Building Bazley's bound for ¹A₁, ³A₁ and ³B₂ in BeH₂⁴⁺ (isosceles triangle with apex angle 90°, R = 1.25 bohr)

Two electrons move in the continuum around fixed nuclei: H(1) and H(2) are each a distance R from Be, at an angle of 90°, where R = 1.25. In atomic units Ĥ = h₁ + h₂ + 1/r₁₂, with h = −∇²/2 − 1/r_H(1) − 4/r_Be − 1/r_H(2). Energies omit the nuclear repulsion, 2·4/1.25 + 1/1.768 ≈ 6.966. The point group is C2v, with H(1) at (0, 0.88, −0.59), Be at (0, 0, 0.29) and H(2) at (0, −0.88, −0.59). In each of the sectors ¹A₁ (totally symmetric), ³A₁ and ³B₂ (transforming like y), the levels are E₀ ≤ E₁ ≤ …, with each multiplet counted once. Which configurations carry the lower bound on E₀?

Bounds are rounded outwards (lower ones down, upper ones up). Gaps and percentages come from the printed numbers.

The states of h below −1.41 are counted by the eigenvalues above 1 of its Birman–Schwinger kernel. Expanding that in 1518 Sturmians, with a bound on the rest, shows that eigenvalue number 15 is at most 0.923, so there are only 14: 7×a₁ + 3×b₂ + 3×b₁ + a₂. Gaussian orbitals |i⟩ approximate those, and 4×b₂ + 7×a₁ + 3×b₁ + a₂ more, marked °, allow for correlation. Bounds on their residuals prove h ≥ Σ eᵢ|i⟩⟨i| − 1.41(1 − P), where P projects on all 29. These are the main ones used below, with their radius about the centre of charge, their mean inverse distance from each kind of centre (which shows where they sit) and their e:

orbital | √⟨r²⟩ | ⟨1/r_H(1)⟩ | ⟨1/r_Be⟩ | e
1a₁ | 0.516 | 0.81 | 3.99 | −9.609
2a₁ | 1.13 | 1.10 | 1.12 | −4.005
1b₂ | 1.19 | 1.01 | 1.04 | −3.741
3a₁ | 1.5 | 0.56 | 1.09 | −3.069
2b₂ | 1.8 | 0.78 | 0.74 | −2.173
4a₁ | 2.0 | 0.64 | 0.62 | −2.000
5a₁ | 2.0 | 0.63 | 0.66 | −1.938
6a₁ | 2.4 | 0.51 | 0.56 | −1.812
3b₂ | 2.6 | 0.49 | 0.54 | −1.748
7a₁ | 3.1 | 0.35 | 0.53 | −1.534
4b₂° | 2.0 | 0.79 | 0.79 | −0.953
8a₁° | 2.2 | 0.70 | 0.79 | −0.937
10a₁° | 2.3 | 0.63 | 0.87 | −0.589
5b₂° | 2.0 | 1.09 | 0.77 | −0.573
7b₂° | 0.99 | 1.12 | 2.09 | 2.011
13a₁° | 0.94 | 1.04 | 2.67 | 3.045
14a₁° | 0.83 | 0.79 | 5.79 | 5.841

Without repulsion a configuration has its bare energy, the sum of its e. A state with an electron outside P is only known to lie above −9.609 − 1.41 = −11.019, a ceiling on every bound from these orbitals. Bazley's projection restores part of the repulsion: by Cauchy–Schwarz, 1/r₁₂ is at least the operator that is (Q r₁₂ Q)⁻¹ on a set Q of configurations and 0 elsewhere, so that replacement lowers every level. A bound is set either by an eigenvalue of the matrix inside Q or by something left outside. Q starts from the lowest configuration. Each later step adds the lowest one outside if that holds the bound down, and otherwise the one that gains most at that step. The first few give a certificate: with their bare energies D on a diagonal and a rounded matrix M ≥ Q r₁₂ Q, completing squares in D + M⁻¹ − x leaves as many negative ones as there are eigenvalues below x. That is done with the exact M⁻¹ and shown rounded, without terms under 0.0005, and rounding M and x can leave it a little below the table's row for the same configurations. The conclusions use each table's last row, and not these short certificates.

¹A₁ has 14·15/2 (a₁⊗a₁) + 7·8/2 (b₂⊗b₂) + 6·7/2 (b₁⊗b₁) + 2·3/2 (a₂⊗a₂) = 157 configurations. From above, 128 correlated Gaussians give −16.8777, which leaves 2.3403 to recover from bare (1a₁)².

added to Q | its bare energy | bound set by | E₀ ≥ | recovered
(1a₁)² | −9.609 − 9.609 = −19.218 | Q's matrix | −17.394 | 77.9%
1a₁ 3a₁ | −9.609 − 3.069 = −12.678 | Q's matrix | −17.360 | 79.4%
1a₁ 14a₁° | −9.609 + 5.841 = −3.768 | Q's matrix | −17.317 | 81.2%
1a₁ 2a₁ | −9.609 − 4.005 = −13.614 | Q's matrix | −17.283 | 82.7%
1a₁ 10a₁° | −9.609 − 0.589 = −10.198 | Q's matrix | −17.257 | 83.8%
1a₁ 7a₁ | −9.609 − 1.534 = −11.143 | Q's matrix | −17.229 | 85.0%
1a₁ 6a₁ | −9.609 − 1.812 = −11.421 | Q's matrix | −17.213 | 85.7%
all 157 |  | Q's matrix | −17.035 | 93.3%

For the first three, with x = −17.321:

rows of M | rows of M⁻¹, to four decimals | diagonal of D + M⁻¹ − x
0.549  −0.125  −0.085 | 1.9109  0.2036  0.2779 | 0.0139
−0.125  1.314  −0.103 | 0.2036  0.7921  0.1498 | 5.4351
−0.085  −0.103  0.660 | 0.2779  0.1498  1.5743 | 15.1273

The quadratic form is about 15.127(v₃ + 0.018v₁ + 0.010v₂)² + 5.434(v₂ + 0.037v₁)² + 0.0013v₁². Outside Q nothing is below 1a₁ 2a₁ at −13.614, so E₀ ≥ −17.321, against the table's −17.317.

³A₁ has 14·13/2 (a₁⊗a₁) + 7·6/2 (b₂⊗b₂) + 6·5/2 (b₁⊗b₁) + 2·1/2 (a₂⊗a₂) = 128 configurations. From above, 256 correlated Gaussians give −12.7430, which leaves 0.8710 to recover from bare 1a₁ 2a₁.

added to Q | its bare energy | bound set by | E₀ ≥ | recovered
1a₁ 2a₁ | −9.609 − 4.005 = −13.614 | Q's matrix | −12.835 | 89.4%
1a₁ 5a₁ | −9.609 − 1.938 = −11.547 | Q's matrix | −12.826 | 90.5%
1a₁ 8a₁° | −9.609 − 0.937 = −10.546 | Q's matrix | −12.816 | 91.6%
1a₁ 6a₁ | −9.609 − 1.812 = −11.421 | Q's matrix | −12.806 | 92.8%
1a₁ 4a₁ | −9.609 − 2.000 = −11.609 | Q's matrix | −12.798 | 93.7%
1a₁ 13a₁° | −9.609 + 3.045 = −6.564 | Q's matrix | −12.792 | 94.4%
2a₁ 3a₁ | −4.005 − 3.069 = −7.074 | Q's matrix | −12.788 | 94.8%
all 128 |  | Q's matrix | −12.752 | 99.0%

For the first three, with x = −12.817:

rows of M | rows of M⁻¹, to four decimals | diagonal of D + M⁻¹ − x
1.283  −0.199  −0.158 | 0.8063  0.1028  0.0889 | 0.0093
−0.199  1.984  −0.490 | 0.1028  0.5496  0.1429 | 1.8196
−0.158  −0.490  1.999 | 0.0889  0.1429  0.5423 | 2.8133

The quadratic form is about 2.813(v₃ + 0.032v₁ + 0.051v₂)² + 1.812(v₂ + 0.054v₁)² + 0.0012v₁². Outside Q nothing is below 1a₁ 3a₁ at −12.678, so E₀ ≥ −12.817, against the table's −12.816.

³B₂ has 14·7 (a₁⊗b₂) + 6·2 (b₁⊗a₂) = 110 configurations. From above, 256 correlated Gaussians give −12.4515, which leaves 0.8985 to recover from bare 1a₁ 1b₂.

added to Q | its bare energy | bound set by | E₀ ≥ | recovered
1a₁ 1b₂ | −9.609 − 3.741 = −13.350 | Q's matrix | −12.551 | 88.9%
1a₁ 3b₂ | −9.609 − 1.748 = −11.357 | Q's matrix | −12.533 | 90.9%
1a₁ 5b₂° | −9.609 − 0.573 = −10.182 | Q's matrix | −12.521 | 92.3%
1a₁ 7b₂° | −9.609 + 2.011 = −7.598 | Q's matrix | −12.515 | 92.9%
1a₁ 2b₂ | −9.609 − 2.173 = −11.782 | Q's matrix | −12.509 | 93.6%
1a₁ 4b₂° | −9.609 − 0.953 = −10.562 | Q's matrix | −12.502 | 94.4%
1b₂ 3a₁ | −3.741 − 3.069 = −6.810 | Q's matrix | −12.497 | 94.9%
all 110 |  | Q's matrix | −12.462 | 98.8%

For the first three, with x = −12.522:

rows of M | rows of M⁻¹, to four decimals | diagonal of D + M⁻¹ − x
1.252  −0.299  −0.150 | 0.8427  0.1289  0.1102 | 0.0147
−0.299  2.460  −0.590 | 0.1289  0.4601  0.1583 | 1.6251
−0.150  −0.590  1.837 | 0.1102  0.1583  0.6042 | 2.9442

The quadratic form is about 2.944(v₃ + 0.037v₁ + 0.054v₂)² + 1.617(v₂ + 0.076v₁)² + 0.0012v₁². Outside Q nothing is below 1a₁ 2b₂ at −11.782, so E₀ ≥ −12.522, against the table's −12.521.

Taking out of the full Q every configuration with an orbital of one symmetry lowers the bounds by:

orbitals | ¹A₁ | ³A₁ | ³B₂
a₁ | 2.183 (to bare (1a₁)²) | 0.862 (to bare 1a₁ 2a₁) | 0.888 (to bare 1a₁ 1b₂)
b₂ | 0.032 | 0.006 | 0.888 (to bare 1a₁ 1b₂)
b₁ | 0.034 | 0.004 | 0.004
a₂ | under 0.001 | under 0.001 | 0.004

The full bounds took 15 s. In the vector that attains each (uncertified), the slack comes from the projected repulsion and from replacing h by e. Those two parts reach from the unrounded bound up to that vector's own true energy, and so need not add up to the gap to the Gaussians' upper bound. That gap is also given relative to the ionization energy (the ion's ground energy, from a separate trial function, less this level's upper bound: −9.608 + 16.877 = 7.269 for ¹A₁, −9.608 + 12.743 = 3.135 for ³A₁, −9.608 + 12.451 = 2.843 for ³B₂).

sector | leading weights | true − projected repulsion | ⟨h₁ + h₂⟩ − bare | gap
¹A₁ | (1a₁)² 0.988, 1a₁ 2a₁ 0.0044, 1a₁ 3a₁ 0.0034 | 2.2513 − 2.0873 = 0.1640 | 0.0077 | 0.1573 (2.2%)
³A₁ | 1a₁ 2a₁ 0.982, 1a₁ 3a₁ 0.0047, 1a₁ 5a₁ 0.0036 | 0.8323 − 0.8261 = 0.0062 | 0.0037 | 0.0090 (0.29%)
³B₂ | 1a₁ 1b₂ 0.980, 1a₁ 3b₂ 0.0091, 1a₁ 2b₂ 0.0067 | 0.8527 − 0.8456 = 0.0071 | 0.0050 | 0.0105 (0.37%)